Searching for the best lower bound from a fixed number of operators: the out-of-plane π and unpaired electrons of the radical C=N[O]

The radical CH₂NO (SMILES C=N[O]). It lies in the xy plane. Bond lengths in Å: C–N 1.25; N–O 1.21. We keep 5 electrons in 4 localized ROHF/cc-pVDZ orbitals of the doublet, and freeze the other 18. Filled in the mean field: 1 = pz(O), 2 = πz(C–N). Half filled: 3 = π*(N–O). Empty: 4 = πz*(C–N).

Let a_p and b_p remove an up and a down electron from orbital p, and E_pq = a_p†a_q + b_p†b_q. Then H = Σ h_pq E_pq + ½ Σ (pq|rs) (E_pq E_rs − δ_qr E_ps) is defined by these rounded integrals, with h_pq = h_qp and (pq|rs) = (qp|rs) = (rs|pq). Any others are set to zero. That can drop small repulsion integrals, apart from their mean field, which we add to h. With that and the rounding, this H is only a model of the active space. Energies are in millihartree.
h11 = −2450, h22 = −1974, h33 = −2290, h44 = −1680, h12 = −188, h14 = −119, h24 = 281
(11|11) = 726, (11|22) = 310, (11|33) = 574, (11|44) = 363, (22|22) = 512, (22|33) = 358, (22|44) = 502, (33|33) = 591, (33|44) = 396, (44|44) = 523
(12|12) = 14, (13|13) = 24, (14|14) = 59, (23|23) = 8, (24|24) = 147, (34|34) = 12
(11|12) = 27, (11|14) = 126, (11|24) = −76, (22|12) = 7, (22|14) = −56, (22|24) = −38, (33|12) = 26, (33|14) = 68, (33|24) = −93, (44|12) = 10, (44|14) = −43, (44|24) = −43
(12|14) = 2, (12|24) = −41, (13|34) = 7, (14|24) = −9, (23|34) = −7

E₀ is the lowest energy of this finite-basis H for 5 electrons with total spin 1/2. ⟨H⟩ is linear in the moments γ_pq = ⟨E_pq⟩ and Γ(pq|rs) = ⟨E_pq E_rs⟩ − δ_qr γ_ps, the spin-free one- and two-electron reduced density matrices (RDMs). As H is real, we can take the state to be real, with γ_pq = γ_qp and Γ(pq|rs) = Γ(rs|pq) = Γ(qp|sr). Minimizing ⟨H⟩ over all values of the moments that meet a chosen set of necessary conditions is a semidefinite program, and gives a lower bound (the variational 2-RDM method, or bootstrap).

Our operators are the excitations E_pq, the triplet excitations M_pq = √6 b_p†a_q, the singlet pairs S_pq = b_q a_p + b_p a_q, the triplet pairs T_pq = √6 a_q a_p, the hole pairs S† and T†, and c_p = √2 a_p and c†. The square roots only clear fractions. Averaging a state over all directions of its spin leaves γ and Γ unchanged, so we always do so, for trial states too. Then γ and Γ determine the averages of our operators' products. Normal ordering gives
⟨E_pq†E_rs⟩ = δ_pr γ_qs + Γ(qp|rs)
⟨M_pq†M_rs⟩ = 3δ_pr γ_qs − Γ(qp|rs) − 2Γ(qs|rp)
⟨S_pq†S_rs⟩ = Γ(pr|qs) + Γ(ps|qr)
For holes, add 2δ_pq w_rs + 2δ_rs w_pq − δ_ps w_rq − δ_rq w_ps to each Γ(pq|rs), where w = δ − γ.

The N-representability conditions that we impose are:
- Sum rules, two for the number of electrons and one for the total spin: Σ γ_pp = 5, Σ_r Γ(pq|rr) = 4γ_pq and Σ Γ(pq|qp) = −4.
- Box bounds: 0 ≤ γ_pp ≤ 2, 0 ≤ Γ(pp|qq) ≤ 4, and any other γ is within ±1 and Γ within ±2.
- ⟨A†A⟩ ≥ 0 for each single operator A above.
- The square O†O has ⟨O†O⟩ ≥ 0 for every real combination O of the operators in a chosen basis, so that their moment matrix ⟨A†B⟩ is positive semidefinite. It has a block for each type of operator, and the constant 1 counts as type E. Complete blocks give the P (S, T), Q (S†, T†) and G (E, M) conditions.

This H is small enough to diagonalize, so we do that first. To make a trial state, we take the main kets of the exact lowest state, and optimize and round their amplitudes. This trial state, which we don't normalize, gives an upper bound. In its kets, pq creates the singlet pair a_p†b_q† + a_q†b_p†, pp creates a_p†b_p†, and a lone p creates a_p†.
ψ = 100|11 22 3⟩ − 19|11 44 3⟩ − 5|22 44 3⟩ − 4|12 44 3⟩ + 3|11 23 4⟩ + 2|22 34 1⟩
Its energy is U ≈ −6887.383, and its correlation energy, counted from its first ket, is 31. The orbitals hold 1.99, 1.93, 1.00 and 0.08 electrons. By the gap we mean U minus the lower bound, and by a gain or loss a rise or fall of the lower bound. We also solve with complete blocks beforehand, and use that bound and E₀ to judge our progress and decide when to stop.

We start with the operators that come nearest to annihilating ψ, those whose ⟨A†A⟩ in ψ is under 0.7 times its average over all states with this number and spin:
Block E: E12, E13, E14, E21, E23, E24, E33, E34, E44
Block M: all but M31, M32, M33, M41, M42 and M43
Block S: S14, S24, S33, S34, S44
Block S†: all but S34† and S44†
Block T: T14, T24, T34
Block T†: all but T34†
Block c: c4
Block c†: c1†, c2†
The bound is then −7360.

We may add 13 operators, and want the smallest gap. We first choose them greedily. At each step we look for single operators or small groups that would rule out the current minimizer, and shortlist them, mainly by cheap estimates that use ψ. We try each candidate by solving again, and keep the one that raises the bound most per operator. Those that we show or work through are picked afterwards: the winner, and a sample that favours large gains and violations. Choices are made before rounding, and ties or very near ties are broken arbitrarily. Gains, losses and computed bounds follow from the rounded gaps, so a very small gain or loss shows as zero. Moments, matrix entries, weights and other diagnostics are each rounded from unrounded values, so they can disagree in the last digits, or show as zero when small. Numbers are computed in floating point unless they are called proved. Proved bounds are rounded outwards, and the windows between them come from the printed numbers, as do percentages. By the minimizer we mean the optimal moments, taken near their analytic centre if they aren't unique.

The dual solution is a certificate: it writes ⟨H⟩ as the bound plus nonnegative terms, such as weighted squares. A term's slack is its value in ψ, so the slacks add up to the gap and show where the bound, or ψ, falls short. In a tight certificate, an operator's square can therefore have a large weight only if the operator nearly annihilates ψ. A certificate's split into squares isn't unique, so squares that we quote in different places can come from different splits.

Step 1. The gap is 473. We try 29 candidates, and show 11.
Terms with most slack, taking at most one from each block: 147(2 + Γ(24|24)) has 241; 59(2 + Γ(14|14)) has 112.
(a) The minimizer has Γ(24|24) = −2 (−0.36 in ψ; coefficient 147 in ⟨H⟩, counting every term with this moment), γ22 = 2.00, γ44 = 0.00 and Γ(24|42) = 0.00. For O = E24 + 0.6 E42,
⟨O†O⟩ = [γ44 + Γ(24|42)] + 0.36[γ22 + Γ(24|42)] + 1.2Γ(24|24) = 0.00 + 0.72 − 2.40 = −1.68, against 0.33 in ψ.
Adding E42 would constrain Γ(24|24) and Γ(14|24), whose box-bound terms have slack 241 + 35 = 276. It gains 266.
(b) The minimizer has Γ(13|34) = −2 (−0.02 in ψ; coefficient 14 in ⟨H⟩), γ33 = 1.00, Γ(11|44) = 0.00, Γ(14|33) = −0.04, Γ(14|41) = 0.00 and Γ(33|33) = 0.00. For O = M14 − 0.7 M33,
⟨O†O⟩ = [3γ44 − 2Γ(11|44) − Γ(14|41)] + 0.49[3γ33 − 3Γ(33|33)] + 1.4[2Γ(13|34) + Γ(14|33)] = 0.00 + 1.47 − 5.66 = −4.19, against 1.4 in ψ.
Adding M33 would constrain Γ(13|34) and Γ(23|34), whose box-bound terms have slack 28 + 27 = 55. It gains 55.
(c) The minimizer has Γ(14|14) = −2 (−0.10 in ψ; coefficient 59 in ⟨H⟩), γ11 = 2.00, Γ(11|11) = 2.00, Γ(12|12) = 0.00, Γ(22|22) = 2.00 and Γ(44|44) = 0.00. For O = S11† + S22† + S44†,
⟨O†O⟩ = [4 − 4γ11 + 2Γ(11|11)] + [4 − 4γ22 + 2Γ(22|22)] + [4 − 4γ44 + 2Γ(44|44)] + 4Γ(12|12) + 4Γ(14|14) + 4Γ(24|24) = 0.00 + 0.00 + 4.00 + 0.00 − 8.00 − 8.00 = −12.00, against 2.2 in ψ.
Adding S44† would constrain Γ(24|24), Γ(14|14) and Γ(14|24), whose box-bound terms have slack 241 + 112 + 35 = 388. It gains 393.
Gains from other candidates: E41 and E42 → 371; M31 → 25; M41 → 145; M42 → 278; S11, S12 and S22 → 392; S11 and S22 → 356; S22 → 246; S23 → 27.
We keep S44†, which puts a singlet pair into πz*(C–N). To see why S22† and S44† go together, note that S22†|11 44 3⟩ = S44†|11 22 3⟩. These kets have amplitudes −19 and 100 in ψ, so they cancel in S22† + 0.19 S44†. Its square averages to 0 in ψ, against 0.14 for S22† alone. The new certificate has S44† in the square of S22† + 0.4 S11† + 0.38 S44† − 0.12 S12† + …, with weight 98, and its cross terms with S44† supply all of the coefficient 147 of Γ(24|24) in ⟨H⟩.

Step 2. The gap is 80.0. We try 26 candidates, and show 9.
Terms with most slack: 14(2 + Γ(13|34)) has 28; 14(2 − Γ(23|34)) has 27; the square of S22† + 0.49 S11† + 0.39 S44† + 0.11 S33† + … with weight 92 has 10.
(a) The minimizer has Γ(13|34) = −2 (−0.02 in ψ; coefficient 14 in ⟨H⟩). For A = S13† and B = S34†,
⟨A†A⟩ = 2 − γ11 − γ33 + Γ(11|33) + Γ(13|31) = 0
⟨A†B⟩ = −γ14 + Γ(13|34) + Γ(14|33) = −2.20, ⟨B†B⟩ = 2 − γ33 − γ44 + Γ(33|44) + Γ(34|43) = 0.78
So O = A + 0.8B has ⟨O†O⟩ = −3.0, against 0.58 in ψ.
Adding S34† would constrain Γ(13|34) and Γ(23|34), whose box-bound terms have slack 28 + 27 = 55. It gains 57.6.
(b) The minimizer has Γ(13|34) = −2 (−0.02 in ψ; coefficient 14 in ⟨H⟩), γ33 = 1.22, γ44 = 0.18, Γ(11|44) = 0.24, Γ(14|33) = 0.02, Γ(14|41) = −0.09 and Γ(33|33) = 0.44. For O = M14 − 0.8 M33,
⟨O†O⟩ = [3γ44 − 2Γ(11|44) − Γ(14|41)] + 0.64[3γ33 − 3Γ(33|33)] + 1.6[2Γ(13|34) + Γ(14|33)] = 0.15 + 1.50 − 6.37 = −4.72, against 1.8 in ψ.
Adding M33 would constrain Γ(13|34) and Γ(23|34), whose box-bound terms have slack 28 + 27 = 55. It gains 51.4.
(c) The minimizer has Γ(24|24) = −0.58 (−0.36 in ψ; coefficient 147 in ⟨H⟩), Γ(22|22) = 1.66 and Γ(44|44) = 0.05. For O = S44 + 0.3 S22,
⟨O†O⟩ = 2Γ(44|44) + 0.18Γ(22|22) + 1.2Γ(24|24) = 0.10 + 0.30 − 0.70 = −0.30, against 0.069 in ψ.
Adding S22 gains 15.9.
Gains from other candidates: E43 → 42.9; M42 → 9.9; M43 → 4.9; S13 → 21.1; T13 and T23 → 31.0; T23 → 10.6.
We keep S34†, which puts a singlet pair into π*(N–O) and πz*(C–N). The new certificate has S34† in the square of S13† − S23† + 0.25 S34†, with weight 29, and its cross terms with S34† supply all of the coefficient 14 of Γ(13|34) in ⟨H⟩.

If a square averages to −v at the minimizer, forcing it up to zero should raise the bound by about kv²/2, where k is its stiffness. A new operator often gains more than that, since it allows other squares too. One extra solve gives the stiffness of every square: 1/k = gᵀ(∇²Φ)⁻¹g, where g is the gradient of that average with respect to the independent moments, and Φ = −μ Σ log det is the interior-point solver's barrier, summed over the blocks and scalar inequalities, at the central path's point with μ = gap/200. These estimates can be a poor guide, so we leave them out at steps where box bounds account for much of the gap, and out of a step's table, or its set of worked examples, if that has an estimate far above the gap.

Step 3. The gap is 22.40. We try 18 candidates, and show 10.
Terms with most slack: the square of S22† + 0.53 S11† + 0.37 S44† + 0.11 S33† + … with weight 95 has 8; the square of S24 − 0.89 S14 + 0.85 S44 + 0.03 S33 with weight 34 has 6; the square of M22 − 0.83 M24 − 0.59 M21 − 0.43 M12 + … with weight 15 has 1.8.
(a) The minimizer has Γ(24|24) = −0.549 (−0.36 in ψ; coefficient 147 in ⟨H⟩), γ22 = 1.78, γ44 = 0.160, Γ(22|44) = 0.058 and Γ(24|42) = −0.05. For O = M24 − 0.3 M42,
⟨O†O⟩ = [3γ44 − 2Γ(22|44) − Γ(24|42)] + 0.09[3γ22 − 2Γ(22|44) − Γ(24|42)] + 1.8Γ(24|24) = 0.414 + 0.475 − 0.988 = −0.099, against 0.082 in ψ.
Adding M42 would give the enlarged matrix the lowest eigenvalue −0.20, whose eigenvector's square has stiffness 170, which suggests a gain of 3.4. It gains 5.50.
(b) The minimizer has Γ(44|44) = 0.046 (0.080 in ψ) and Γ(22|22) = 1.73. For O = S44 + 0.3 S22,
⟨O†O⟩ = 2Γ(44|44) + 0.18Γ(22|22) + 1.2Γ(24|24) = 0.09 + 0.31 − 0.66 = −0.26, against 0.069 in ψ.
Adding S22 would give eigenvalue −0.30 and stiffness 230, so we expect 10. It gains 12.56.
Gains from other candidates: the constant → 7.05; E22 → 7.55; E22, E41 and E42 → 15.21; E42 → 4.71; M32 → 0.03; M33 → 0.43; M41 → 1.40; T34† → 3.96.
We keep S22, which takes a singlet pair from πz(C–N). Note that S44|11 44 3⟩ = S22|11 22 3⟩. These kets have amplitudes −19 and 100 in ψ, so they cancel in S44 + 0.19 S22. Its square averages to 0.022 in ψ, against 0.16 for S44 alone. The new certificate has S22 in the square of S44 + 0.44 S24 − 0.4 S14 + 0.22 S22 + …, with weight 62, and its cross terms with S22 supply 54 of the coefficient 147 of Γ(24|24) in ⟨H⟩.

Step 4. The gap is 9.84. We try 19 candidates, and show 10.
(a) The minimizer has Γ(34|43) = −0.100 (−0.04 in ψ; coefficient 12 in ⟨H⟩), Γ(23|34) = 0.20 (0.06 in ψ; coefficient −14 in ⟨H⟩), γ22 = 1.90, γ24 = −0.01, γ44 = 0.100 and Γ(23|32) = −0.96. For O = E34 − 0.2 E32,
⟨O†O⟩ = [γ44 + Γ(34|43)] + 0.04[γ22 + Γ(23|32)] − 0.4[γ24 + Γ(23|34)] = 0.000 + 0.038 − 0.076 = −0.038, against 0.065 in ψ.
Adding E32 would give eigenvalue −0.039 and stiffness 760, so we expect 0.58. It gains 0.79.
(b) The minimizer has Γ(24|24) = −0.4029 (−0.36 in ψ; coefficient 147 in ⟨H⟩), Γ(24|42) = −0.0151 (−0.009 in ψ; coefficient 147 in ⟨H⟩), γ22 = 1.898 and γ44 = 0.0999. For O = E24 + 0.21 E42,
⟨O†O⟩ = [γ44 + Γ(24|42)] + 0.0441[γ22 + Γ(24|42)] + 0.42Γ(24|24) = 0.08480 + 0.08304 − 0.16922 = −0.00138, against 0.0048 in ψ.
Adding E42 would give eigenvalue −0.0029 and stiffness 6600, so we expect 0.03. It gains 0.06.
(c) The minimizer has Γ(14|14) = −0.20 (−0.10 in ψ; coefficient 59 in ⟨H⟩) and Γ(14|44) = 0.009 (0.000 in ψ; coefficient −86 in ⟨H⟩). For A = M14, B = M44, C = M24 and D = M41,
⟨A†A⟩ = 3γ44 − 2Γ(11|44) − Γ(14|41) = 0.075
⟨A†B⟩ = −3Γ(14|44) = −0.026, ⟨B†B⟩ = 3γ44 − 3Γ(44|44) = 0.035
⟨A†C⟩ = −2Γ(12|44) − Γ(14|42) = −0.091, ⟨B†C⟩ = −3Γ(24|44) = −0.017, ⟨C†C⟩ = 3γ44 − 2Γ(22|44) − Γ(24|42) = 0.26
⟨A†D⟩ = −3Γ(14|14) = 0.613, ⟨B†D⟩ = 3γ14 − 3Γ(14|44) = −0.06, ⟨C†D⟩ = −3Γ(14|24) = −0.42, ⟨D†D⟩ = 3γ11 − 2Γ(11|44) − Γ(14|41) = 5.65
So O = A + 0.5B + 0.2C − 0.1D has ⟨O†O⟩ = −0.015, against 0.025 in ψ.
Adding M41 would give eigenvalue −0.014 and stiffness 1400, so we expect 0.14. It gains 0.25.
Gains from other candidates: M33, M41 and M42 → 4.47; M33 and M42 → 2.10; M41 and M42 → 1.65; M42 → 0.60; S11 → 1.90; S11 and S12 → 4.08; S12 → 1.92.
We keep S11 and S12. The new certificate has S11 in the square of S44 + 0.21 S24 + 0.2 S22 + 0.06 S11 + …, with weight 97, and its cross terms with S11 supply 25 of the coefficient 59 of Γ(14|14) in ⟨H⟩.

Step 5. The gap is 5.76. We try 15 candidates, and show 10.
Terms with most slack: the square of S23† − 0.85 S13† − 0.37 S34† with weight 20 has 2.6; the square of E34 + … with weight 28 has 1.2.
(a) The minimizer has Γ(23|34) = 0.26 (0.06 in ψ; coefficient −14 in ⟨H⟩), Γ(34|43) = −0.096 (−0.04 in ψ; coefficient 12 in ⟨H⟩), γ22 = 1.91, γ24 = 0.01, γ44 = 0.096 and Γ(23|32) = −0.92. For O = E34 − 0.3 E32,
⟨O†O⟩ = [γ44 + Γ(34|43)] + 0.09[γ22 + Γ(23|32)] − 0.6[γ24 + Γ(23|34)] = 0.000 + 0.089 − 0.162 = −0.073, against 0.11 in ψ.
Adding E32 would give eigenvalue −0.069 and stiffness 560, so we expect 1.3. It gains 1.23.
(b) The minimizer has γ11 = 1.97, γ14 = −0.037, Γ(13|31) = −0.99 and Γ(13|34) = −0.070. For O = E34 + 0.1 E31,
⟨O†O⟩ = [γ44 + Γ(34|43)] + 0.01[γ11 + Γ(13|31)] + 0.2[γ14 + Γ(13|34)] = 0.0000 + 0.0098 − 0.0214 = −0.0116, against 0.044 in ψ.
Adding E31 would give eigenvalue −0.011 and stiffness 2500, so we expect 0.15. It gains 0.23.
Gains from other candidates: E11 → 0.18; E22 → 0.21; M33 → 0.23; M33, M41 and M42 → 1.88; M33 and M42 → 1.26; M42 → 0.15; S23 → 0.33; T34† → 0.05.
We keep E32, which moves an electron from πz(C–N) to π*(N–O). The new certificate has E32 in the square of E34 − 0.18 E32 + …, with weight 24, and its cross terms with E32 supply −8.5 of the coefficient −14 of Γ(23|34) in ⟨H⟩.

Step 6. The gap is 4.53. We try 13 candidates, and show 10.
Slack in each block or other part of the certificate, leaving out any that rounds to zero: E 1.55, M 0.26, S 0.44, S† 1.76, T† 0.52.
add | lowest eigenvector of the enlarged matrix | eigenvalue −v | eigenvector's square in ψ | k | kv²/2 | gain
1 | 0.7 E14 + 0.4 E33 + 0.3 E12 − 0.4 + … | −0.0077 | 0.0028 | 5600 | 0.17 | 0.23
E11 | 0.7 E14 + 0.4 E12 + 0.4 E33 − 0.2 E11 + … | −0.0060 | 0.0035 | 5700 | 0.10 | 0.18
E22 | 0.8 E14 + 0.5 E33 − 0.3 E44 − 0.2 E22 + … | −0.013 | 0.0029 | 2200 | 0.19 | 0.26
E31 | E34 − 0.2 E32 + 0.1 E31 + … | −0.010 | 0.057 | 2900 | 0.15 | 0.18
E41 | 0.8 E14 + 0.5 E12 + 0.2 E24 + 0.05 E41 + … | −0.0040 | 0.0023 | 37000 | 0.30 | 0.20
E42 | 0.7 E14 + 0.6 E24 + 0.5 E12 + 0.08 E42 + … | −0.0010 | 0.0010 | 28000 | 0.01 | 0.03
M33, M41, M42 | 0.9 M24 − 0.3 M22 + 0.2 M44 + 0.2 M21 + … | −0.020 | 0.015 | 3400 | 0.68 | 0.89
M33, M42 | 0.8 M24 + 0.3 M21 − 0.3 M22 + 0.3 M44 + … | −0.012 | 0.016 | 2000 | 0.14 | 0.29
M42 | 0.6 M44 + 0.5 M24 + 0.4 M12 − 0.1 M42 + … | −0.0071 | 0.0080 | 3000 | 0.08 | 0.15
T34† | T13† + 0.2 T23† + 0.03 T34† | −0.0027 | 0.0061 | 10000 | 0.04 | 0.08
We keep M33, M41 and M42.

With 9 operators added, the bound is −6891.02 and the gap is 3.64. We stop here, because the gap is already small enough. From now on we allow only 9 operators, instead of 13.

Later choices can make earlier ones redundant, so we next try swaps. We take out each of the added operators in turn, try up to 20 likely others in its place, and list the best of them. For up to seven rounds we make the best swap, unless it gains very little. After the first round, a table may show only the best swap and a random sample of the others.

Swap 1. The gap is 3.64.
Terms with most slack: the square of M24 + 0.34 M12 + 0.29 M21 + 0.28 M44 + … with weight 45 has 0.9; the square of T13† + 0.2 T23† with weight 114 has 0.7.
take out | gap without it | put in | gap then
E32 | 3.88 | E22 | 3.10
M33 | 4.35 | E31 | 4.15
M41 | 4.24 | E22 | 3.93
M42 | 4.50 | E22 | 4.19
S11 | 4.56 | E22 | 3.62
S12 | 4.28 | E22 | 3.28
S22 | 9.52 | E22 | 5.29
S34† | 4.55 | E22 | 3.42
S44† | 18.72 | E22 | 13.36
Without E32, the minimizer has Γ(14|33) = −0.08 (−0.02 in ψ; coefficient 136 in ⟨H⟩) and Γ(33|44) = 0.13 (0.08 in ψ). For A = E14, B = E33, C = E44 and D = E22,
⟨A†A⟩ = γ44 + Γ(14|41) = 0.024
⟨A†B⟩ = Γ(14|33) = −0.079, ⟨B†B⟩ = γ33 + Γ(33|33) = 1.099
⟨A†C⟩ = Γ(14|44) = 0.012, ⟨B†C⟩ = Γ(33|44) = 0.135, ⟨C†C⟩ = γ44 + Γ(44|44) = 0.19
⟨A†D⟩ = Γ(14|22) = −0.057, ⟨B†D⟩ = Γ(22|33) = 1.927, ⟨C†D⟩ = Γ(22|44) = 0.031, ⟨D†D⟩ = γ22 + Γ(22|22) = 3.77
So O = A + 0.8B − 0.5C − 0.4D has ⟨O†O⟩ = −0.044, against 0.013 in ψ.
We swap E32 for E22.

Swap 2. The gap is 3.10.
take out | gap without it | put in | gap then
M41 | 3.94 | E41 | 3.52
M42 | 5.08 | E32 | 4.19
S12 | 3.38 | 1 | 2.862
S22 | 5.30 | 1 | 4.24
S34† | 3.43 | E41 | 3.05
S44† | 13.55 | 1 | 8.77
We swap S12 for the constant.

Swap 3. The gap is 2.862.
Slack by part: E 0.48, M 0.78, S 0.59, S† 0.61, T† 0.40.
take out | gap without it | put in | gap then
E22 | 3.69 | E11 | 2.862
M33 | 5.99 | E32 | 4.81
M42 | 7.16 | S12 | 4.93
S11 | 3.10 | E41 | 2.701
S34† | 3.36 | E41 | 2.939
S44† | 9.46 | E41 | 8.08
Without S11, the minimizer has Γ(12|41) = −0.006 (0.025 in ψ; coefficient 4 in ⟨H⟩) and Γ(14|14) = −0.16 (−0.10 in ψ; coefficient 59 in ⟨H⟩). For A = E14, B = E12 and C = E41,
⟨A†A⟩ = γ44 + Γ(14|41) = 0.0127
⟨A†B⟩ = γ24 + Γ(12|41) = −0.0088, ⟨B†B⟩ = γ22 + Γ(12|21) = 0.030
⟨A†C⟩ = Γ(14|14) = −0.158, ⟨B†C⟩ = Γ(12|14) = 0.000, ⟨C†C⟩ = γ11 + Γ(14|41) = 1.90
So O = A + 0.3B + 0.1C has ⟨O†O⟩ = −0.0025, against 0.010 in ψ.
We swap S11 for E41.

Swap 4. The gap is 2.701.
Terms with most slack: the square of S24 + 0.34 S44 − 0.34 S14 + 0.07 S22 + … with weight 92 has 0.6; the square of E22 + 0.92 E44 − 0.82 E14 − 1.89 + … with weight 71 has 0.41; the square of M24 − 0.5 M14 + 0.27 M12 − 0.21 M42 + … with weight 55 has 0.40.
take out | gap without it | put in | gap then
1 | 3.18 | E11 | 2.701
E22 | 3.55 | E11 | 2.701
E41 | 3.10 | S11 | 2.862
M33 | 5.91 | E32 | 4.74
M41 | 5.14 | E42 | 3.53
M42 | 7.57 | E42 | 5.68
S22 | 3.77 | E42 | 2.734
S34† | 3.14 | S11 | 2.939
S44† | 9.44 | S11 | 8.08
These swaps would gain very little, if anything, so we stop.

A greedy search favours the blocks that it has already opened. So for each block that lacks more than 4 operators at the start, we also try filling it first, and using the others only once it stops gaining. In both stages we undo any last steps that gain little per operator. These are the operators picked, with the gap after each:
Block E first: E42 → 207.0; E41 → 102.3; E43 → 53.4; E22 → 38.6; the constant → 31.9; E31 and E32 → 30.1; S44† → 6.15; S34† → 4.99.
Block M first: M42 → 195.2; M41 → 87.2; M33 → 33.1; M31 → 32.5; S44† → 12.84; E22 → 5.88; S22 → 4.19; E41 → 3.61; the constant → 3.14.
Block S first: S22 → 227.1; S11 → 117.4; S12 → 81.4; S13 and S23 → 28.08; S44† → 7.04; S34† → 5.21; E22 → 4.25; E41 → 3.88.
We also try a beam search, with a tighter shortlist. It extends each basis by only its most promising candidates, and keeps the best four such bases of each size, counting those with equal gaps as one. It picks these, with the gap after each: S44† → 80.0; M33 → 28.56; S22 → 14.57; M42 → 8.39; M41 → 6.09; the constant → 4.61; E11 → 3.65; S34† → 3.10; E41 → 2.701.

We can also work downwards, by completing blocks and then repeatedly dropping the new operators that the certificate needs least, until few enough are left:
blocks completed | new operators | gap with them all | left after pruning | gap
all | 30 | 2.076 | 1, E22, E41, M33, M41, M42, S22, S34†, S44† | 2.701

The best choice that we kept is the constant, E22, E41, M33, M41, M42, S22, S34† and S44†, with a gap of 2.701 against the greedy 3.64. It has 6 operators in common with the greedy choice.

Completing every block, which gives all of P, Q and G, would leave a gap of 2.076. Adding the T1 and T2 conditions as well, ⟨O†O + OO†⟩ ≥ 0 for every cubic O, would leave 0.295.

The sum-of-squares certificate for the conditions that we chose, rounded to rational numbers and verified in exact arithmetic, proves E₀ ≥ −6890.085. These are some of its main squares:
weight | operator | slack
96 | M24 − 0.19 M11 − 0.19 M42 + 0.17 M12 + … | 0.28
92 | S24 + 0.34 S44 − 0.34 S14 + 0.07 S22 + … | 0.56
91 | S11† + 0.33 S14† + 0.26 S22† + 0.23 S12† + … | 0.24
72 | E22 + 0.92 E44 − 0.78 E14 − 1.89 + … | 0.40
27 | M14 + 0.35 M44 − 0.2 M11 − 0.17 M22 + … | 0.25
24 | S22† + 0.47 S12† − 0.18 S14† + 0.18 S44† | 0.002
Note that M24|11 44 3⟩ = −M42|11 22 3⟩. These kets have amplitudes −19 and 100 in ψ, so they cancel in M24 − 0.19 M42. Its square averages to 0.012 in ψ, against 0.22 for M24 alone.
Since S24 takes an electron from the nearly empty πz*(C–N), it nearly annihilates ψ, and its square averages to only 0.0095 there.
Since S11† puts an electron into the nearly full pz(O), it nearly annihilates ψ, and its square averages to only 0.010 there.

With the trial state, we have proved −6890.085 ≤ E₀ ≤ −6887.383, a window of 2.702, or 8.7% of ψ's correlation energy. Our earlier diagonalization gave E₀ ≈ −6887.668, so the lower bound is off by 2.417 and the upper by 0.285.